The octupole polarizability of Hulthén's screened hydrogen atom (screening 1/5), in three dimensions

One particle moves in the 3D continuum with H = −½∇² + V and V = −(1/5)/(exp(r/5) − 1). The positive function ψ = [exp(−9r/10) − exp(−11r/10)]/r solves Hψ = Eψ with E = −81/200, and so is the ground state. For W = r³ P₃(cos θ), bound α = 2⟨Wψ|(H − E)⁻¹|Wψ⟩/⟨ψ|ψ⟩ from both sides, using only averages in ψ. Bounds are rounded outwards. Widths are taken from the printed bounds; other table entries, intermediate steps and diagnostics use unrounded values.

As an exception, percentages come from the printed numbers.

The density ψ² has ⟨r⁴⟩ ≈ 23.3464, ⟨r⁵⟩ ≈ 82.8167, ⟨r⁶⟩ ≈ 336.302, ⟨r⁷⟩ ≈ 1538.91 and ⟨r⁸⟩ ≈ 7837.36. With u = rψ′/ψ, ⟨u²r⁴⟩ ≈ 326.314, ⟨u²r⁵⟩ ≈ 1488.27 and ⟨u²r⁶⟩ ≈ 7554.57, and by parts ⟨2urᵏ⟩ = −(k + 3)⟨rᵏ⟩. The angular factor Y = P₃(cos θ) has mean square 1/7, and −r²∇²Y = 12Y.

For a trial response Fψ, the energy above E is ½⟨|∇F|²⟩, so Hylleraas's principle reads α ≥ ⟨4FW − |∇F|²⟩. With F = f(r)Y this is (1/7)⟨4fr³ − f′² − 12f²/r²⟩. The best multiple of r³ gives Kirkwood's α ≥ (1/7)×672.60²/490.28 ≈ 131.8. Adding r⁴ gives the matrix [490.275, 1987.60; 1987.60, 9416.46] and source v = (672.604, 3077.82), so f = 0.3244 r³ + 0.2584 r⁴ and α ≥ (1/7)×1013.45 ≈ 144.77.

From above, take any flow J that carries the induced charge, −∇·(ψ²J) = 2ψ²W. Then ⟨4FW − |∇F|²⟩ = ⟨|J|² − |J − ∇F|²⟩, so α ≤ ⟨|J|²⟩ (Thomson's principle), with no need for a gap. For J = aY r̂ + br∇Y, any a(r) fixes 12b = 2r⁴ + ra′ + (2 + 2u)a, and α ≤ (1/7)⟨a² + 12b²⟩. A purely angular flow gives α ≤ (1/21)⟨r⁸⟩ ≈ 373.3. For a = cr², the bound is (1/84)[31349.4 − 2×3363.02c + Bc²], with B = 4×326.314 − 28×23.3464 ≈ 651.557. At c ≈ 5.162 it is α ≤ 166.6. Two terms have B = [651.557, 2640.42; 2640.42, 12394.3] and the source 5v, so a = 0.9499 r² + 1.039 r³ and α ≤ 144.78.

With n terms on each side (powers 3, 4, 5, 6, … in f, and one lower in a):
n | ms | α ≥ | α ≤ | width/α
1 | 0.9 | 131 | 167 | 25%
2 | 3 | 144.7780 | 144.7796 | 0.0011%
3 | 7 | 144.7785108 | 144.7785131 | 1.6×10⁻⁶%

Before rounding, the width is exactly ⟨|J − ∇F|²⟩. The flow accounts for 62% of it at n = 1 and 68% at n = 2. Kirkwood's value, 131.820, is 9.0% too low. Read backwards with the last row, Unsöld's α ≤ 2⟨W²⟩/Δ limits the gap Δ from E to this channel's spectrum to at most 0.6637, which says less than the continuum's threshold, 81/200 above E.